An electron in a layer with an electric field and a Neumann wall: Temple and Lehmann bounds

In effective atomic units, H = −½ d²/dz² − 0.02z acts in the 1D continuum region 0 < z < 6, with ∂ψ/∂z = 0 at z = 0 and ψ = 0 at z = 6. The electric force is 0.02, towards the right wall. Enclose E, the second level.

Bounds, including intermediate ones, are rounded outwards (lower ones down, upper ones up). Gaps and percentages come from the printed numbers.

If E < ρ ≤ E₃, the third level, then (H − E)(H − ρ) ≥ 0. That gives Temple's E ≥ ⟨H⟩ − variance/(ρ − ⟨H⟩) whenever ⟨H⟩ < ρ. Since −0.02z ≥ −0.12, and the third level without it is at least 0.8567, E₃ ≥ 0.7367. Rounding down, take ρ = 0.73.

Put z = 6x and write ψ = f(x). On 0 < x < 1,
  Hf = [−25f″ − 216x f]/1800.
The measure is dx, and f needs f′(0) = 0 and f(1) = 0. The first three basis functions are
  f₁ = 1 − x²,  Hf₁ = 1/36 − (3/25)x + (3/25)x³
  f₂ = x² − x³,  Hf₂ = −1/36 + (1/12)x − (3/25)x³ + (3/25)x⁴
  f₃ = x³ − x⁴,  Hf₃ = −(1/12)x + (1/6)x² − (3/25)x⁴ + (3/25)x⁵
i, j | ⟨fᵢ, fⱼ⟩ | ⟨fᵢ, Hfⱼ⟩ | ⟨Hfᵢ, Hfⱼ⟩
1, 1 | 8/15 | −1/675 | 5729/28350000
1, 2 | 1/20 | −313/378000 | −3289/56700000
2, 2 | 1/105 | 43/37800 | 2809/5670000
1, 3 | 11/420 | −59/126000 | 191/2268000
2, 3 | 1/168 | 23/25200 | 15359/28350000
3, 3 | 1/252 | 3/3500 | 18631/25987500

The 2×2 secular equation ε² − 0.261846ε − 9.19194e-4 ≈ 0 has roots −0.0034645 and 0.26532 (rounded up), so E ≤ 0.26532. Lehmann's vector, which maximizes the Temple bound, is near
  f = f₁ − 10f₂ = 1 − 11x² + 10x³,
  Hf = 11/36 − (143/150)x + (33/25)x³ − (6/5)x⁴,
with ⟨H⟩ = 487/1836 ≈ 0.26525 and variance 0.034444. Subtracting 0.034444/0.46475 ≈ 0.07411 gives E ≥ 0.1911.
The 3×3 secular equation ε³ − 1.15023ε² + 0.225872ε + 8.58209e-4 ≈ 0 has roots −0.0037285, 0.25647 and 0.89750 (rounded up), so E ≤ 0.25647. Lehmann's vector is near
  f = f₁ − 15f₂ + 9f₃ = 1 − 16x² + 24x³ − 9x⁴,
  Hf = 4/9 − (53/25)x + (3/2)x² + (48/25)x³ − (72/25)x⁴ + (27/25)x⁵,
with ⟨H⟩ = 1109/4275 ≈ 0.2594 and variance 0.006538. Subtracting 0.006538/0.4706 ≈ 0.0139 gives E ≥ 0.2455.

More polynomials close the gap, which is given relative to Δ = E₃ − E ≈ 0.546:
functions | Ritz upper | Temple with Ritz's vector | Lehmann lower | gap/Δ | seconds
2 | 0.266 | 0.190 | 0.191 | 0.14 | 0.003
3 | 0.257 | 0.236 | 0.246 | 0.020 | 0.004
4 | 0.25238 | 0.25163 | 0.25211 | 4.9e-4 | 0.005
5 | 0.25237 | 0.25206 | 0.25224 | 2.4e-4 | 0.009
7 | 0.25234645 | 0.25234578 | 0.25234616 | 5.3e-7 | 0.01
9 | 0.25234643091 | 0.25234643061 | 0.25234643080 | 2.0e-10 | 0.02

The lower bound that each floor gives, with three functions (the last is min Hψ/ψ for a polynomial with two nodes):
floor | ρ | Lehmann
potential's minimum | 0.7367 | 0.2462
local energy | 0.798 | 0.2480
At ρ = 0.73, raising the lower bound from 0.246 to 0.25234643080 closes 58% of the 3-function gap.

Local-energy bounds on the same level with ∂ψ/∂z = −σψ at z = 6:
σ | lower | upper
0 | 0.08350 | 0.08351
0.2 | 0.10847 | 0.10848
2 | 0.20468 | 0.20469
∞ (ψ = 0) | 0.25234 | 0.25235